A rank-one comparison for the transverse-field Ising model on a graph of six sites and six bonds

Each site has a spin ½ with Pauli matrices X, Y, Z, and a string is a product of these. Enclose the lowest eigenvalue E₀ of
  (a) H = 2Z₁Z₂ + 2Z₂Z₃ + Z₃Z₄ + Z₃Z₅ + Z₃Z₆ + 2Z₅Z₆ − 5X₁ − 5X₂ − 5X₃ − 5X₄ − 5X₅ − 5X₆
  (b) H = Z₁Z₂ + 2Z₂Z₃ − Z₃Z₄ − Z₃Z₅ − Z₃Z₆ − Z₅Z₆ − 2X₁ − 2X₂ − 2X₃ − 2X₄ − 2X₅ − 2X₆
  (c) H = 2Z₁Z₂ − Z₂Z₃ + Z₃Z₄ − Z₃Z₅ − Z₃Z₆ − Z₅Z₆ − 2X₁ − 2X₂ − 3X₃ − 3X₄ − 2X₅ − 2X₆

Bounds, including intermediate ones, are rounded outwards (lower ones down, upper ones up). Percentages come from the rounded numbers as printed.

(a) Write H = T + V, with T the field. Flipping all spins changes neither. In the Z basis and in binary order from all up, with the first spin kept up, V = 9, 3, 3, 5, 7, 1, 1, 3, −1, −3, −3, 3, 1, −1, −1, 5, 1, −5, −5, −3, −1, −7, −7, −5, −1, −3, −3, 3, 1, −1, −1, 5. Adding the two minima gives E₀ ≥ −30 − 7 = −37.

By Perron–Frobenius the ground state is even under that flip, and an even excitation of T's ground state φ reverses at least two X's. In the even sector, T's lowest level is −30 and its next is Δ = 2(5 + 5) = 20 higher, so there T ≥ −10 − 20|φ⟩⟨φ|. With D = V + 20.74, this gives H + 30.74 ≥ D − Δ|φ⟩⟨φ|. As D is positive, the right side is nonnegative just when ⟨φ|D⁻¹|φ⟩ ≤ 1/Δ, and φ weights all configurations equally. Counting equal values of V together, 32⟨φ|D⁻¹|φ⟩ is
  2/13.74 + 3/15.74 + 5/17.74 + 7/19.74 + 5/21.74 + 5/23.74 + 3/25.74 + 1/27.74 + 1/29.74 ≤ 1.5995 ≤ 32/20,
which proves E₀ ≥ −30.74.

For an upper bound, take these blocks side by side (unnormalized, with Z = 1 on ↑):
  4|↑↑↑⟩ + 5|↑↑↓⟩ + 6|↑↓↑⟩ + 5|↑↓↓⟩ + 5|↓↑↑⟩ + 6|↓↑↓⟩ + 5|↓↓↑⟩ + 4|↓↓↓⟩ on sites 1, 2 and 3, with ⟨X₁⟩ = ⟨X₃⟩ = 50/51, ⟨X₂⟩ = 49/51, ⟨Z₃⟩ = 0, ⟨Z₁Z₂⟩ = ⟨Z₂Z₃⟩ = −10/51
  |↑⟩ + |↓⟩ on site 4, with ⟨X₄⟩ = 1, ⟨Z₄⟩ = 0
  4|↑↑⟩ + 5|↑↓⟩ + 5|↓↑⟩ + 4|↓↓⟩ on sites 5 and 6, with ⟨X₅⟩ = ⟨X₆⟩ = 40/41, ⟨Z₅⟩ = ⟨Z₆⟩ = 0, ⟨Z₅Z₆⟩ = −9/41
A term's mean is the product of its parts' means in the blocks. This gives ⟨H⟩ = 2·(−10/51) + 2·(−10/51) + 2·(−9/41) − 5·(50/51) − 5·(49/51) − 5·(50/51) − 5 − 5·(40/41) − 5·(40/41) ≤ −30.5872.

Hence −30.74 ≤ E₀ ≤ −30.5872, a gap of 26% of the trial energy's depth below the lowest level of the field alone (at −30). Numerically (uncertified) E₀ ≈ −30.7230, so the upper bound has 89% of the slack.

(b) Now V = −1, 3, 3, 3, 1, 5, 5, 5, 1, 1, 1, −3, −1, −1, −1, −5, −7, −3, −3, −3, −5, −1, −1, −1, 3, 3, 3, −1, 1, 1, 1, −3. Adding the two minima gives E₀ ≥ −12 − 7 = −19.

In the even sector, T's lowest level is −12 and its next is Δ = 2(2 + 2) = 8 higher, so there T ≥ −4 − 8|φ⟩⟨φ|. With D = V + 9.36, this gives H + 13.36 ≥ D − Δ|φ⟩⟨φ|. Then 32⟨φ|D⁻¹|φ⟩ is
  1/2.36 + 2/4.36 + 5/6.36 + 8/8.36 + 7/10.36 + 6/12.36 + 3/14.36 ≤ 3.9956 ≤ 32/8,
which proves E₀ ≥ −13.36.

For an upper bound, start from the state with X₁ = X₂ = X₃ = X₄ = X₅ = X₆ = 1. With c = cos θ and s = sin θ, U = exp(iθG/2) has U†PU = cP + i·sPG if P anticommutes with G. Apply U in turn for
  G = Z₂Y₃, c₁ = 15/17, s₁ = −8/17
  G = Z₃Y₅, c₂ = 24/25, s₂ = 7/25
  G = Z₃Y₆, c₃ = 24/25, s₃ = 7/25
  G = Z₃Y₄, c₄ = 24/25, s₄ = 7/25
Only products of the fixed strings have nonzero means in the starting state, so ⟨Z₁Z₂⟩ = 0, ⟨Z₂Z₃⟩ = s₁ = −8/17, ⟨Z₃Z₄⟩ = s₄ = 7/25, ⟨Z₃Z₅⟩ = s₂ = 7/25, ⟨Z₃Z₆⟩ = s₃ = 7/25, ⟨Z₅Z₆⟩ = s₂s₃ = 49/625, ⟨X₁⟩ = 1, ⟨X₂⟩ = c₁ = 15/17, ⟨X₃⟩ = c₁c₂c₃c₄ = 41472/53125, ⟨X₄⟩ = c₄ = 24/25, ⟨X₅⟩ = c₂ = 24/25, ⟨X₆⟩ = c₃ = 24/25. This gives ⟨H⟩ = 2·(−8/17) − 7/25 − 7/25 − 7/25 − 49/625 − 2 − 2·(15/17) − 2·(41472/53125) − 2·(24/25) − 2·(24/25) − 2·(24/25) ≤ −12.9455.

Hence −13.36 ≤ E₀ ≤ −12.9455, a gap of 44% of the trial energy's depth below the lowest level of the field alone (at −12). Numerically E₀ ≈ −13.2647, so the upper bound has 77% of the slack.

(c) Now V = −1, 3, 3, 3, −3, 1, 1, 1, 3, 3, 3, −1, 5, 5, 5, 1, −3, 1, 1, 1, −5, −1, −1, −1, −3, −3, −3, −7, −1, −1, −1, −5. Adding the two minima gives E₀ ≥ −14 − 7 = −21.

In the even sector, T's lowest level is −14 and its next is Δ = 2(2 + 2) = 8 higher, so there T ≥ −6 − 8|φ⟩⟨φ|. With D = V + 9.36, this gives H + 15.36 ≥ D − Δ|φ⟩⟨φ|. Then 32⟨φ|D⁻¹|φ⟩ is
  1/2.36 + 2/4.36 + 5/6.36 + 8/8.36 + 7/10.36 + 6/12.36 + 3/14.36 ≤ 3.9956 ≤ 32/8,
which proves E₀ ≥ −15.36.

For an upper bound, take these blocks side by side:
  2|↑↑⟩ + 3|↑↓⟩ + 3|↓↑⟩ + 2|↓↓⟩ on sites 1 and 2, with ⟨X₁⟩ = ⟨X₂⟩ = 12/13, ⟨Z₂⟩ = 0, ⟨Z₁Z₂⟩ = −5/13
  3|↑↑↑⟩ + 2|↑↑↓⟩ + 2|↑↓↑⟩ + 2|↑↓↓⟩ + 2|↓↑↑⟩ + 2|↓↑↓⟩ + 2|↓↓↑⟩ + 3|↓↓↓⟩ on sites 3, 5 and 6, with ⟨X₃⟩ = ⟨X₅⟩ = ⟨X₆⟩ = 20/21, ⟨Z₃⟩ = 0, ⟨Z₃Z₅⟩ = ⟨Z₃Z₆⟩ = ⟨Z₅Z₆⟩ = 5/21
  |↑⟩ + |↓⟩ on site 4, with ⟨X₄⟩ = 1, ⟨Z₄⟩ = 0
This gives ⟨H⟩ = 2·(−5/13) − 5/21 − 5/21 − 5/21 − 2·(12/13) − 2·(12/13) − 3·(20/21) − 3 − 2·(20/21) − 2·(20/21) = −4052/273 ≤ −14.8424.

Hence −15.36 ≤ E₀ ≤ −14.8424, a gap of 61% of the trial energy's depth below the lowest level of the field alone (at −14). Numerically E₀ ≈ −15.0738, so the lower bound has 55% of the slack.